A sum of squares for two coupled anharmonic coordinates

(a) A particle in two dimensions has H = −∇² + V with V = x⁴/4 + 2x²y² + y⁴ + 2x² (ħ²/2m = 1). E₀ is its lowest energy. Enclose E₀ between a sum of squares and a Gaussian.
(b) As in (a), with V = x⁴ + 2x²y² + y⁴ + 2x².
(c) As in (a), with V = 4x⁴ + 2x²y² + y⁴ + 2x².

Bounds are rounded outwards (lower ones down, upper ones up). Gaps and percentages come from the rounded numbers as printed.

(a) For any real vector field W, H = ΣAᵢ†Aᵢ + U with Aᵢ = ∂ᵢ + Wᵢ and U = V + div W − |W|². So E₀ ≥ min U.

W = (4x/3, 4y/3) has div W = 8/3 and |W|² = 16x²/9 + 16y²/9, so
  U = x⁴/4 + 2x²y² + y⁴ + 2x²/9 − 16y²/9 + 8/3
    = (1/4)(x² + 4/9)² + (y² − 8/9)² + 2x²y² + 148/81
and E₀ ≥ 148/81 > 1.82.

W = (8x/5, 11y/10) has div W = 27/10 and |W|² = 64x²/25 + 121y²/100, so
  U = x⁴/4 + 2x²y² + y⁴ − 14x²/25 − 121y²/100 + 27/10
    = (1/4)(x² + 3y²/2 − 117/100)² + (7/16)(y² − 19/50)² + 5x²y²/4 + x²/40 + 11473/5000
and E₀ ≥ 11473/5000 > 2.29.

Upper bound. Let ψ² be Gaussian with variances (α, β) and mean 0, so that its kinetic energy is 1/(4α) + 1/(4β). Here ⟨V⟩ = 3α²/4 + 2αβ + 3β² + 2α. With α = 1/3 and β = 1/3, E₀ ≤ (3/4 + 3/4) + (1/12 + 2/9 + 1/3 + 2/3) = 101/36 < 2.81.

So 2.29 ≤ E₀ ≤ 2.81, a gap of 19% of the zero-point energy. Numerically (uncertified) E₀ ≈ 2.756. On the same scale the lower bounds 1.82 and 2.29 miss it by 34% and 17%, and the upper by 2.0%.

(b) W = (4x/3, 4y/3) has div W = 8/3 and |W|² = 16x²/9 + 16y²/9, so
  U = x⁴ + 2x²y² + y⁴ + 2x²/9 − 16y²/9 + 8/3
    = (x² + y² − 8/9)² + 2x² + 152/81
and E₀ ≥ 152/81 > 1.87.

W = (15x/8, 5y/4) has div W = 25/8 and |W|² = 225x²/64 + 25y²/16, so
  U = x⁴ + 2x²y² + y⁴ − 97x²/64 − 25y²/16 + 25/8
    = (x² + 7y²/8 − 97/128)² + (15/64)(y² − 121/240)² + x²y²/4 + 4783/1920
and E₀ ≥ 4783/1920 > 2.49.

Upper bound. Here ⟨V⟩ = 3α² + 2αβ + 3β² + 2α. With α = 1/4 and β = 1/3, E₀ ≤ (1 + 3/4) + (3/16 + 1/6 + 1/3 + 1/2) = 47/16 < 2.94.

So 2.49 ≤ E₀ ≤ 2.94, a gap of 15% of the zero-point energy. Numerically (uncertified) E₀ ≈ 2.911. On the same scale the lower bounds 1.87 and 2.49 miss it by 36% and 14%, and the upper by 1.0%.

(c) W = (4x/3, 4y/3) has div W = 8/3 and |W|² = 16x²/9 + 16y²/9, so
  U = 4x⁴ + 2x²y² + y⁴ + 2x²/9 − 16y²/9 + 8/3
    = 4(x² + y²/4 − 2/9)² + (3/4)(y² − 8/9)² + 2x² + 152/81
and E₀ ≥ 152/81 > 1.876.

W = (9x/4, 5y/4) has div W = 7/2 and |W|² = 81x²/16 + 25y²/16, so
  U = 4x⁴ + 2x²y² + y⁴ − 49x²/16 − 25y²/16 + 7/2
    = 4(x² + y²/4 − 49/128)² + (3/4)(y² − 17/32)² + 2767/1024
and E₀ ≥ 2767/1024 > 2.702.

Upper bound. Here ⟨V⟩ = 12α² + 2αβ + 3β² + 2α. With α = 1/6 and β = 1/3, E₀ ≤ (3/2 + 3/4) + (1/3 + 1/9 + 1/3 + 1/3) = 121/36 < 3.362.

So 2.702 ≤ E₀ ≤ 3.362, a gap of 20% of the zero-point energy. Numerically (uncertified) E₀ ≈ 3.3023. On the same scale the lower bounds 1.876 and 2.702 miss it by 43% and 18%, and the upper by 1.8%.